Limits on short-range order in an alloy on the pyrochlore lattice

The infinite pyrochlore lattice has sites (0,0,0), (1,1,0), (1,0,1), (0,1,1), repeated with periods (2,2,0), (2,0,2) and (0,2,2), with metric R² = x² + y² + z². A fraction θ of the sites hold solute atoms (n = 1), and the rest host atoms (n = 0). Each symmetry class of pairs has a mean P = ⟨nᵢnⱼ⟩ and a Warren–Cowley parameter α = (P − θ²)/(θ − θ²).

class | R² | example | pairs per site
1 | 2 | (0,0,0) to (1,1,0) | 3
3 | 8 | (0,0,0) to (−2,2,0), no site at its midpoint | 3
3′ | 8 | (0,0,0) to (2,2,0), a site at its midpoint | 3
4 | 10 | (0,0,0) to (−3,1,0) | 6

Bound α₄ from both sides, over all arrangements with (θ, α₁, α₃, α₃′) = (1/4, 0.6, 0.15, 0.3) or (1/2, −0.15, 0.05, −0.4).

An inequality that holds in every state of a small cluster can be averaged over all the cluster's symmetry images. That makes it a linear constraint on the moments (θ, P₁, P₃, P₃′, P₄) in any configuration, periodic or not. Below, a, b, c, … are the values on a cluster's sites, in order, and brackets give the classes of their pairs. Coexisting domains of periodic structures attain any weighted mean of their moments.

For (1/4, 0.6, 0.15, 0.3), P = (1 + 3α)/16.
Trivially P₁ ≥ 0, so α₁ ≥ −1/3. Let I be solute atoms only where x + y + z ≡ 0 mod 4 (4-site cell, space group R-3m), with moments (1/4, 0, 1/4, 1/4, 0). Pure I attains it.
On the pair a (0,0,0), b (1,1,0) [in class 1], L₁ = ⟨b(1−a)⟩ = θ − P₁ ≥ 0.
P₁ = θ − L₁ ≤ 1/4, so α₁ ≤ 1. Let II be the pure host, with moments (0, 0, 0, 0, 0). Let III be the pure solute, with moments (1, 1, 1, 1, 1). The mixture (3/4) II + (1/4) III attains it.

Now fix α₁ = 0.6, so that P₁ = 7/40.
On the 8-site cluster a (1,1,0), b (2,2,0), c (1,0,1), d (0,1,1), e (3,2,1), f (2,0,2), g (0,2,2), k (1,2,3), add these lines, whose means follow the arrows:
  5c + 3(a + d) + b + e + f + g + k → 16θ
  −2(ad + be + gk) − 3(ac + cd) − 4(ab + dg) − 6cf → −26P₁
  3(bf + bg + fg) + ce + ck + ek → 12P₃
  ak + de − 2(bk + eg) → −2P₄
  ae + af + df + dk − 2(ef + fk) → 0, in a further class 2, with R² = 6
Over 2⁸ states the least sum is 0, so L₂ = 8θ − 13P₁ + 6P₃ − P₄ ≥ 0.
On a (2,0,−2), b (0,2,−2), c (0,−1,−1), d (−1,0,−1), e (3,0,−1), f (2,1,−1), g (1,2,−1), k (0,3,−1), l (0,0,0), m (2,2,0), o (2,−1,1), p (1,0,1), r (0,1,1), s (−1,2,1), t (3,2,1), u (2,3,1), v (2,0,2), w (0,2,2), add:
  6(f + g + l + m + p + r) → 36θ
  −3(af + bg + cl + dl + ef + gk + mt + mu + op + pv + rs + rw) − 4(fg + fm + gm + lp + lr + pr) → −60P₁
  2(ab + co + ds + et + ku + vw) → 12P₃
  2(ap + br + cg + df + el + fv + gw + kl + mo + ms + pu + rt) → 24P₄
  ag + bf + cp + dr + em + ft + gu + km + lo + ls + pw + rv − 2(fl + fp + gl + gr + mp + mr) → 0, in class 2
Over 2¹⁸ states the least sum is 0, so L₃ = 3θ − 5P₁ + P₃ + 2P₄ ≥ 0.
P₃ = (31P₁ + 2L₂ + L₃ − 19θ)/13 ≥ 27/520, so α₃ ≥ −11/195. Let IV be solute atoms only at (0,0,0), (1,1,0), (3,3,0), (1,0,1), (0,1,1), (0,2,2), (0,3,3), (1,0,5), with periods (2,−4,2), (4,4,0), (0,4,4) (32-site cell, space group P-1), with moments (1/4, 7/48, 0, 7/96, 0). Let V be solute atoms only where 9x + 7y + z ≡ 0, 2, 8, 14, 16 mod 24 (24-site cell, space group C2/m), with moments (11/24, 1/3, 1/8, 5/18, 1/12). The mixture (7/19) II + (18/95) IV + (42/95) V only reaches −11/285.
On (0,0,0), (−2,2,0) [in class 3], L₄ = ⟨b(1−a)⟩ = θ − P₃ ≥ 0.
P₃ = θ − L₄ ≤ 1/4, so α₃ ≤ 1. Let VI be solute atoms only at (1,1,0), (1,0,1), (1,4,1), with periods (2,0,2), (0,2,2), (2,2,−4) (8-site cell, space group C2/m), with moments (3/8, 1/12, 3/8, 1/4, 1/12). The mixture (33/56) II + (9/35) VI + (43/280) III attains it.

Now fix α₃ = 0.15, so that P₁ = 7/40 and P₃ = 29/320.
On (0,0,0), (1,1,0), (2,2,0) [ab, bc in class 1; ac in 3′], the integer N = a−b+c has ⟨N⟩ = θ and ⟨N²⟩ = 3θ − 4P₁ + 2P₃′, so N(N−1) ≥ 0 gives L₅ = θ − 2P₁ + P₃′ ≥ 0.
P₃′ = 2P₁ + L₅ − θ ≥ 1/10, so α₃′ ≥ 1/5. Let VII be solute atoms only at (0,0,0), (1,1,0), (1,0,1), (0,1,1), with periods (4,0,0), (0,4,0), (0,0,4) (16-site cell, space group P-43m), with moments (1/4, 1/8, 0, 0, 1/8). Let VIII be solute atoms only at (0,2,−2), (1,3,−2), (1,−2,−1), (0,−1,−1), (1,2,−1), (0,3,−1), (1,−3,0), (2,−2,0), (−1,−1,0), (3,−1,0), (0,0,0), (1,1,0), (0,−3,1), (−1,−2,1), (3,−2,1), (−2,−1,1), (2,−1,1), (1,0,1), (0,1,1), (0,−2,2), (1,−1,2), (2,0,2), (0,2,2), (1,3,2), (2,4,2), (2,1,3), (1,2,3), (0,3,3), (1,1,4), (1,0,5), with periods (6,0,−2), (2,0,6), (4,6,2) (60-site cell, space group C2/c), with moments (1/2, 7/18, 19/90, 5/18, 1/5). The mixture (207/640) II + (19/40) VII + (9/64) VIII + (39/640) III attains it.
On (0,0,0), (2,2,0), (2,0,2) [bc in 3; ab, ac in 3′], (b+c−a)(b+c−a−1) ≥ 0 gives L₆ = θ + P₃ − 2P₃′ ≥ 0.
P₃′ = (θ + P₃ − L₆)/2 ≤ 109/640, so α₃′ ≤ 23/40. Let IX be solute atoms only at (0,0,0), (2,2,0), (1,5,0), (0,1,1), (3,2,1), (1,4,1), (1,3,2), (0,3,3), with periods (2,0,2), (2,4,−2), (−2,4,2) (16-site cell, space group C2/c), with moments (1/2, 1/6, 1/6, 1/3, 1/3). Let X be solute atoms only at (0,0,0), (1,1,0), (2,2,0), (3,3,0), (1,0,1), (0,1,1), (3,2,1), (0,3,3), with periods (2,0,2), (2,4,−2), (−2,4,2) (16-site cell, space group P2₁/m), with moments (1/2, 3/8, 1/6, 1/3, 1/8). The mixture (327/640) II + (117/1600) IX + (81/200) X + (7/640) III attains it.

Now fix α₃′ = 0.3, so that P₁ = 7/40, P₃ = 29/320 and P₃′ = 19/160.
On a (3,−1,0), b (0,0,0), c (1,1,0), d (2,2,0) [bc, cd in 1; ac in 3; bd in 3′; ab, ad in 4], N = a+b−c+d has ⟨N⟩ = 2θ and ⟨N²⟩ = 4θ − 4P₁ − 2P₃ + 2P₃′ + 4P₄, so N(N−1) ≥ 0 gives L₇ = θ − 2P₁ − P₃ + P₃′ + 2P₄ ≥ 0.
P₄ = (2P₁ + P₃ + L₇ − θ − P₃′)/2 ≥ 23/640, so α₄ ≥ −17/120. Let XI be solute atoms only at (0,0,0), (1,1,0), (1,0,1), (0,3,3), with periods (2,0,2), (2,4,−2), (−2,4,2) (16-site cell, space group Ama2), with moments (1/4, 1/8, 1/24, 1/24, 0). Let XII be solute atoms only at (0,−2,−2), (0,−1,−1), (−2,−2,0), (−1,−1,0), (0,0,0), (1,1,0), (3,−2,1), (2,−1,1), (1,0,1), (0,1,1), (1,−1,2), (2,0,2), (3,5,2), (1,−2,3), (3,0,3), (2,5,3), (0,4,4), (1,5,4), (1,4,5), (0,5,5), with periods (4,0,4), (4,0,−4), (0,8,0) (64-site cell, space group P-4m2), with moments (5/16, 7/32, 1/12, 1/8, 1/24). Let XIII be solute atoms only where x + y − z ≡ 0 mod 8 (8-site cell, space group R-3m), with moments (3/8, 1/4, 1/8, 1/4, 0). Let XIV be solute atoms only where x + y − z ≡ 0, 6 mod 8 (8-site cell, space group R3m), with moments (1/2, 3/8, 1/4, 1/4, 1/8). The mixture (341/1040) II + (33/520) XI + (15/52) XII + (67/520) XIII + (199/1040) XIV attains it.
On a (0,−1,−1), b (3,0,−1), c (2,1,−1), d (3,−1,0), e (0,0,0), f (1,1,0), g (2,2,0), k (2,−1,1), l (1,0,1), m (0,1,1), o (3,2,1), p (2,0,2), r (3,1,2), s (0,2,2), add:
  4(b + d + o + r) + 3(c + g + k + p) + 2(e + m) → 32θ
  −(bc + dk + go + pr) − 4em − 6(cg + kp) − 8(bd + or) → −36P₁
  8(bo + dr) + 6(ck + gp) + 4(bl + df + fr + lo) + ac + ak + gs + ps → 48P₃
  −4(cm + eg + ep + km) → −16P₃′
  bp + cr + dg + ko − (be + de + mo + mr) − 6(cp + gk) − 8(br + do) → −28P₄
  4(ce + ek + gm + mp) + bg + co + dp + kr − (bk + cd + gr + op) − 4(bf + dl + fo + lr) → 0, in class 2
  bm + dm + eo + er − (ag + ap + cs + ks) → 0, in a further class 5, with R² = 14
Over 2¹⁴ states the least sum is 0, so L₈ = 8θ − 9P₁ + 12P₃ − 4P₃′ − 7P₄ ≥ 0.
P₄ = (8θ − 9P₁ + 12P₃ − 4P₃′ − L₈)/7 ≤ 83/560, so α₄ ≤ 16/35. Let XV be solute atoms only at (1,3,−2), (0,−1,−1), (1,2,−1), (0,0,0), (1,1,0), (1,0,1), (0,1,1), (1,−1,2), (0,2,2), (1,−2,3), (0,3,3), (0,4,4), with periods (4,0,0), (2,6,0), (2,0,6) (36-site cell, space group I4₁/amd), with moments (1/3, 5/27, 0, 1/9, 2/27). The mixture (57/160) II + (3/10) VII + (81/320) XV + (29/320) III only reaches 9/20. These bounds on α₄ span 45% of a lone pair's range, −1/3 to 1.

For (1/2, −0.15, 0.05, −0.4), P = (1 + α)/4, so P₁ = 17/80, P₃ = 21/80 and P₃′ = 3/20.
On (3,−1,0), (0,0,0), (2,2,0) [bc in 3′; ab, ac in 4], (a+b+c−1)(a+b+c−2) ≥ 0 gives L₉ = 1 − 3θ + P₃′ + 2P₄ ≥ 0.
P₄ = (3θ + L₉ − 1 − P₃′)/2 ≥ 7/40, so α₄ ≥ −3/10. Let XVI be solute atoms only at (0,0,−4), (1,1,−4), (2,0,−2), (3,1,−2), (0,2,−2), (1,3,−2), (1,−2,−1), (4,−1,−1), (3,0,−1), (−2,1,−1), (0,3,−1), (−1,4,−1), (2,−2,0), (−1,−1,0), (0,0,0), (5,1,0), (−2,2,0), (3,3,0), (4,4,0), (1,5,0), (3,−2,1), (1,0,1), (5,0,1), (0,1,1), (3,2,1), (−2,3,1), (2,3,1), (0,5,1), (1,−1,2), (−1,1,2), (−4,2,2), (4,2,2), (−3,3,2), (2,4,2), (1,−2,3), (3,0,3), (−2,1,3), (2,1,3), (1,2,3), (5,2,3), (0,3,3), (2,5,3), (3,−1,4), (4,0,4), (−1,3,4), (0,4,4), (2,−1,5), (−1,2,5), with periods (6,6,0), (6,0,6), (0,6,6) (108-site cell, space group Fd-3m), with moments (4/9, 5/27, 8/27, 4/27, 1/9). Let XVII be solute atoms only where 2x + y ≡ 0, 1 mod 4 (8-site cell, space group P4₃22), with moments (1/2, 1/6, 1/6, 1/6, 1/6). Let XVIII be solute atoms only at (0,0,0), (−2,2,0), (3,3,0), (1,0,1), (0,1,1), (3,2,1), (2,3,1), (0,−2,2), (1,−1,2), (−2,0,2), (−1,1,2), (0,−1,3), (−1,0,3), (2,1,3), (1,2,3), (1,1,4), with periods (4,4,0), (4,0,4), (0,4,4) (32-site cell, space group F-43m), with moments (1/2, 1/4, 1/2, 0, 1/4). Let XIX be host atoms only at (0,0,−4), (1,1,−4), (2,0,−2), (3,1,−2), (0,2,−2), (1,3,−2), (1,−2,−1), (4,−1,−1), (3,0,−1), (−2,1,−1), (0,3,−1), (−1,4,−1), (2,−2,0), (−1,−1,0), (0,0,0), (5,1,0), (−2,2,0), (3,3,0), (4,4,0), (1,5,0), (3,−2,1), (1,0,1), (5,0,1), (0,1,1), (3,2,1), (−2,3,1), (2,3,1), (0,5,1), (1,−1,2), (−1,1,2), (−4,2,2), (4,2,2), (−3,3,2), (2,4,2), (1,−2,3), (3,0,3), (−2,1,3), (2,1,3), (1,2,3), (5,2,3), (0,3,3), (2,5,3), (3,−1,4), (4,0,4), (−1,3,4), (0,4,4), (2,−1,5), (−1,2,5), with periods (6,6,0), (6,0,6), (0,6,6) (108-site cell, space group Fd-3m), with moments (5/9, 8/27, 11/27, 7/27, 2/9). The mixture (3/40) XVI + (23/40) XVII + (13/72) XVIII + (17/180) XIV + (3/40) XIX only reaches −13/45.
On a cluster of 18 sites, optimized weights (not listed), checked on all 2¹⁸ states, give L₁₀ = 23 − 52θ + 76P₁ − 2P₃ + 38P₃′ − 60P₄ ≥ 0.
P₄ = (23 − 52θ + 76P₁ − 2P₃ + 38P₃′ − L₁₀)/60 ≤ 733/2400, so α₄ ≤ 133/600. Let XX be solute atoms only at (0,0,0), (0,1,1), (2,0,2), (1,3,2), (3,0,3), (0,3,3), (1,1,4), (1,0,5), with periods (4,0,0), (0,4,0), (2,2,4) (16-site cell, space group I-42d), with moments (1/2, 1/6, 1/6, 1/6, 1/4). Let XXI be solute atoms only at (0,−2,−2), (2,0,−2), (1,3,−2), (0,0,0), (1,1,0), (−2,2,0), (2,2,0), (−1,3,0), (3,3,0), (0,4,0), (1,5,0), (2,−1,1), (0,1,1), (3,2,1), (1,4,1), (1,−2,3), (0,−1,3), (−1,0,3), (3,0,3), (−2,1,3), (2,1,3), (1,2,3), (0,3,3), (1,1,4), with periods (4,4,0), (4,−4,0), (2,0,6) (48-site cell, space group Cc), with moments (1/2, 2/9, 2/9, 5/18, 13/36). Let XXII be solute atoms only at (1,0,−3), (0,1,−3), (1,4,−3), (1,−1,−2), (2,0,−2), (0,2,−2), (1,3,−2), (0,0,0), (1,1,0), (3,3,0), (0,4,0), (1,0,1), (0,1,1), (3,2,1), (2,3,1), (1,4,1), (0,5,1), (1,−2,3), (2,1,3), (0,0,4), (1,1,4), (2,2,4), (3,3,4), (0,4,4), (1,5,4), (1,0,5), (2,3,5), (0,−1,7), (1,2,7), (0,3,7), with periods (4,0,0), (2,6,0), (2,0,10) (60-site cell, space group P1), with moments (1/2, 23/90, 1/5, 1/5, 61/180). The mixture (969/2360) XX + (369/2360) XXI + (143/590) XVIII + (45/236) XXII only reaches 81/590. These bounds on α₄ span 26% of a lone pair's range, −1 to 1.

The searches whose results were kept took 6 s.